Ground state of 5 logarithmic charges on the interval (−2, 3) beside 3 fixed charges

5 classical unit charges move on the interval (−2, 3), with the pair energy −ln|x − x′|. Each also has the energy U(x) = −3 ln|x + 2| − (1/2) ln|x| − ln|x − 3|, from a charge 3 fixed at −2, a charge 1/2 fixed at 0 and a charge 1 fixed at 3. Find the lowest energy E₀, and how many charges lie on each side of 0.

Bounds, including the cost of any other n, are rounded outwards (lower ones down, upper ones up). Gaps come from the printed bounds.

With the order fixed, and the number n of charges left of 0, every term is convex, so the energy lies above its tangent plane and a stationary point is that sector's minimum. Following Stieltjes, let y = Π(x − x_i). The force on x_i from the other mobile charges is y″/(2y′), and must equal U′ = −3/(x + 2) − (1/2)/x − 1/(x − 3). So (x³ − x² − 6x)y″ + (9x² − 15x − 6)y′ vanishes at all 5 zeros of y, and is a multiple of y. The leading power fixes the factor as 65x + λ, with λ still free.

Moving 65xy to the left leaves a tridiagonal eigenvalue problem for λ:
1 ↦ −65x
x ↦ −56x² − 15x − 6
x² ↦ −45x³ − 32x² − 24x
x³ ↦ −32x⁴ − 51x³ − 54x²
x⁴ ↦ −17x⁵ − 72x⁴ − 96x³
x⁵ ↦ −95x⁵ − 150x⁴
The leading minors of λ minus this matrix, by the three-term recursion, are
λ
λ² + 15λ − 390
λ³ + 47λ² − 1254λ − 12480
λ⁴ + 98λ³ − 1287λ² − 112884λ + 311220
λ⁵ + 170λ⁴ + 2697λ³ − 349932λ² − 3964140λ + 60746400
λ⁶ + 265λ⁵ + 16297λ⁴ − 343617λ³ − 33925830λ² − 27992700λ + 4977297000

The last has 6 real roots. Each gives a y with a different n, as isolating its zeros in interval arithmetic shows, so every sector is covered. Σx and E use the unrounded zeros.
λ | Σx | zeros | n | E, at least
−153.562 | −3.445 | −1.466, −1.037, −0.618, −0.271, −0.054 | 5 | −2.1509
−97.681 | −0.158 | −1.357, −0.855, −0.396, −0.082, 2.532 | 4 | −12.1542
−50.838 | 2.598 | −1.218, −0.624, −0.144, 1.911, 2.673 | 3 | −18.2644
−14.26 | 4.749 | −1.044, −0.328, 1.255, 2.133, 2.733 | 2 | −21.2324
11.484 | 6.264 | −0.837, 0.615, 1.486, 2.236, 2.764 | 1 | −21.837974
39.857 | 7.933 | 0.24, 0.915, 1.664, 2.323, 2.79 | 0 | −20.3885
Each sector attains its E, so −21.837974 ≤ E₀ ≤ −21.837973, with n = 1. Any other n costs at least 0.60 more. For n = 1, y ≈ x⁵ − 6.264x⁴ + 11.65x³ − 2.819x² − 9.049x + 4.728.

Cluster bounds, for comparison. Averaging over all subsets of m charges, E is 20/(m(m − 1)) times the mean energy of a subset in the weaker field tU, with t = (m − 1)/4. The same equation gives a subset's minimum. The last column is the gap per pair, relative to the unit coupling.
m | t | best positions | minimum | factor | lower bound | gap
2 | 1/4 | −0.674, 2.526 | −2.71235 | 10 | −27.124 | 53%
3 | 1/2 | −0.766, 1.383, 2.664 | −7.31590 | 10/3 | −24.387 | 25%
4 | 3/4 | −0.812, 0.872, 1.964, 2.727 | −13.71921 | 5/3 | −22.866 | 10%